Bazley's bounds for Hooke's atom

Two electrons in ℝ³ have H = ½(p₁² + p₂² + r₁² + r₂²) + V in oscillator units, with V = 5/r at distance r. In atomic units that is ω = 1/25. E is the second level with relative angular momentum 0 (a singlet) and an unexcited centre of mass.

Bounds are rounded outwards (lower ones down, upper ones up). Gaps and other percentages come from the printed numbers.

Write the state as f(r) times the free exp(−r²/4). On f, H = 3 + K + V, and means ⟨…⟩ have the weight r² exp(−r²/2). Here Krᵏ = k rᵏ − k(k + 1) rᵏ⁻², so Kr² = −6 + 2r² and Kr⁴ = −20r² + 4r⁴. ⟨Krᵏ⟩ = 0 and ⟨r⟩ = μ = 2√(2/π) ≈ 1.595769 give ⟨r⁻¹⟩ = (1/2)μ, ⟨r²⟩ = 3, ⟨r³⟩ = 4μ, ⟨r⁴⟩ = 15, ⟨r⁵⟩ = 24μ, ⟨r⁶⟩ = 105, ⟨r⁷⟩ = 192μ, ⟨r⁸⟩ = 945 and ⟨r⁹⟩ = 1920μ.

K has eigenfunctions f₀ = 1, f₁ = 1 − (1/3)r² and f₂ = 1 − (2/3)r² + (1/15)r⁴, at 0, 2 and 4, and ⟨f₁²⟩ = ⟨1 − (2/3)r² + (1/9)r⁴⟩ = 1 − 2 + 5/3 = 2/3 and ⟨f₂²⟩ = ⟨1 − (4/3)r² + (26/45)r⁴ − (4/45)r⁶ + (1/225)r⁸⟩ = 1 − 4 + 26/3 − 28/3 + 21/5 = 8/15. If P projects on the first n, Schwarz's inequality gives Bazley's V ≥ P(PV⁻¹P)⁻¹P. K plus this smaller operator is an n × n matrix with all other levels untouched, so its levels are lower bounds. V⁻¹ = r/5 needs
⟨f₀|r|f₀⟩ = ⟨r⟩ = μ
⟨f₀|r|f₁⟩ = ⟨r − (1/3)r³⟩ = μ − (4/3)μ = −(1/3)μ
⟨f₁|r|f₁⟩ = ⟨r − (2/3)r³ + (1/9)r⁵⟩ = μ − (8/3)μ + (8/3)μ = μ
⟨f₀|r|f₂⟩ = ⟨r − (2/3)r³ + (1/15)r⁵⟩ = μ − (8/3)μ + (8/5)μ = −(1/15)μ
⟨f₁|r|f₂⟩ = ⟨r − r³ + (13/45)r⁵ − (1/45)r⁷⟩ = μ − 4μ + (104/15)μ − (64/15)μ = −(1/3)μ
⟨f₂|r|f₂⟩ = ⟨r − (4/3)r³ + (26/45)r⁵ − (4/45)r⁷ + (1/225)r⁹⟩ = μ − (16/3)μ + (208/15)μ − (256/15)μ + (128/15)μ = μ.
Normalized, V⁻¹ ≈ [[0.3192, −0.1303, −0.02913], [−0.1303, 0.4787, −0.1784], [−0.02913, −0.1784, 0.5984]], which is inverted before rounding.
For n = 2, inverting and adding K gives [[3.5249, 0.9594], [0.9594, 4.3500]], with second eigenvalue 3.93745 + √(0.41255² + 0.9594²) ≈ 4.982. Merging all its eigenvalues, 2.893 and 4.982, with the untouched 4, 6, … leaves E − 3 ≥ 4.000.
For n = 3, inverting and adding K gives [[3.672, 1.199, 0.536], [1.199, 4.742, 0.876], [0.536, 0.876, 5.958]], with second eigenvalue 4.689 < 6, so E − 3 ≥ 4.689.

From above, ⟨1/r − (1/3)r⟩ = (1/2)μ − (1/3)μ = (1/6)μ and ⟨1/r − (2/3)r + (1/9)r³⟩ = (1/2)μ − (2/3)μ + (4/9)μ = (5/18)μ give the Ritz matrix [[3.9894, 1.6287], [1.6287, 5.3245]], with second eigenvalue 4.65695 + √(0.66755² + 1.6287²) ≈ 6.417. Here are the bounds on E − 3, with gaps relative to V's shift of this level, about 2.70.
n | lower | upper | gap
2 | 4.000 | 6.418 | 90%
3 | 4.689 | 4.703 | 0.52%
4 | 4.689 | 4.702 | 0.48%
8 | 4.6920 | 4.6978 | 0.21%
16 | 4.6938 | 4.6964 | 0.096%
32 | 4.6948 | 4.6959 | 0.041%
The last step divides the gap by 0.096/0.041 ≈ 2.3 ≈ 2^1.2, and 80% of the rest is the lower bound's, measured from the middle of the final enclosure. Even functions miss the cusp f′(0)/f(0) = 5/2. Inner projections and Rayleigh–Ritz on 8 powers of r, odd ones included (30 ms), give 4.69567528269 ≤ E − 3 ≤ 4.69567528275. Altogether 7.69567528269 ≤ E ≤ 7.69567528275.